Quenched free energy of a disordered hard-core gas on a chain

No two neighbouring sites of an infinite chain may both be occupied. A step adds a site, with weight u if occupied or v if empty. Steps are independently of type A with u = 6 or B with u = 3, equally likely, and v = 2 throughout. Bound γ = lim ⟨ln Z⟩/N = −βf per step.

Bounds are rounded outwards (lower ones down, upper ones up), and the gaps between them come from the printed numbers.

The state is the last site, empty or occupied. From the old state (row) to the new (column), the transfer matrices are A = [2 6; 2 0] and B = [2 3; 2 0].

By Jensen, averaging Z itself bounds γ from above: (1/2)A + (1/2)B = [4 9; 4 0]/2 has the characteristic polynomial λ² − 2λ − 9 and top eigenvalue 1 + √10 ≈ 4.1623, so γ ≤ 1.4261. Multiplying each type's matrix by some c > 0 only adds ⟨ln c⟩ to γ, but can improve this annealed bound (Morita). Annealing shifts the types' frequencies to 0.557 and 0.443, and c = (4, 5) counters that. It gives [18 39; 18 0]/2, with eigenvalue (9 + 3√87)/2 ≈ 18.4911, and subtracting (1/2) ln 4 + (1/2) ln 5 leaves γ ≤ 1.4195. Such weights on runs of 2, 3 and 4 steps give 1.419321, 1.4192982 and 1.4192926. From below, ln Z is convex in the entries' logarithms, so each entry may be replaced by its geometric mean: [2 4.2426; 2 0] has eigenvalue 4.0798, and γ ≥ 1.4060.

End the product of matrices with the column e = (2, 1), which doesn't change γ. A step M after the k steps W multiplies Z by a weighted mean of the ratios of WMe's components to We's, whatever came earlier. So the mean logarithms of the least and greatest ratio bound γ.
k = 0: Ae = (10, 4): 4 to 5; Be = (7, 4): 7/2 to 4. So (1/2) ln 4 + (1/2) ln(7/2) ≤ γ ≤ (1/2) ln 5 + (1/2) ln 4, or 1.319 ≤ γ ≤ 1.498.
k = 1: AAe = (44, 20): 22/5 to 5; ABe = (38, 14): 7/2 to 19/5; BAe = (32, 20): 32/7 to 5; BBe = (26, 14): 7/2 to 26/7. So (1/4) ln(22/5) + (1/2) ln(7/2) + (1/4) ln(32/7) ≤ γ ≤ (1/2) ln 5 + (1/4) ln(19/5) + (1/4) ln(26/7), or 1.376 ≤ γ ≤ 1.467.
k = 2: AAAe = (208, 88): 22/5 to 52/11; AABe = (160, 76): 40/11 to 19/5; ABAe = (184, 64): 32/7 to 92/19; ABBe = (136, 52): 68/19 to 26/7; BAAe = (148, 88): 22/5 to 37/8; BABe = (118, 76): 59/16 to 19/5; BBAe = (124, 64): 32/7 to 62/13; BBBe = (94, 52): 47/13 to 26/7. So 1.394 ≤ γ ≤ 1.440.
k = 3: AAAAe = (944, 416): 59/13 to 52/11; AAABe = (776, 320): 40/11 to 97/26; AABAe = (752, 368): 47/10 to 92/19; AABBe = (584, 272): 68/19 to 73/20; ABAAe = (824, 296): 103/23 to 37/8; ABABe = (692, 236): 59/16 to 173/46; ABBAe = (632, 248): 79/17 to 62/13; ABBBe = (500, 188): 47/13 to 125/34; BAAAe = (680, 416): 170/37 to 52/11; BAABe = (548, 320): 40/11 to 137/37; BABAe = (560, 368): 280/59 to 92/19; BABBe = (428, 272): 68/19 to 214/59; BBAAe = (560, 296): 140/31 to 37/8; BBABe = (464, 236): 59/16 to 116/31; BBBAe = (440, 248): 220/47 to 62/13; BBBBe = (344, 188): 47/13 to 172/47. So 1.408 ≤ γ ≤ 1.432.

Gaps are relative to the plain annealed bound's excess over the last row's midpoint, 0.0068.
k | sequences | γ ≥ | γ ≤ | gap | time
3 | 16 | 1.408 | 1.432 | 353% | <0.01 s
4 | 32 | 1.413 | 1.425 | 176% | <0.01 s
5 | 64 | 1.4166 | 1.4224 | 85% | <0.01 s
6 | 128 | 1.4177 | 1.4206 | 43% | <0.01 s
7 | 256 | 1.4186 | 1.4201 | 22% | <0.01 s
8 | 512 | 1.41891 | 1.41962 | 10% | <0.01 s
10 | 2,048 | 1.41919 | 1.41938 | 2.8% | 0.01 s
12 | 8,192 | 1.419267 | 1.419311 | 0.65% | 0.05 s
14 | 32,768 | 1.419284 | 1.419296 | 0.18% | 0.2 s
16 | 131,072 | 1.4192891 | 1.4192920 | 0.043% | 0.7 s
18 | 524,288 | 1.41929029 | 1.41929099 | 0.010% | 3 s

The periodic chain AB = [16 6; 4 6] grows at 1.4452 per step, above γ. Long pure stretches, with eigenvalues 1 + √13 and 1 + √7, give 1.4104, below γ.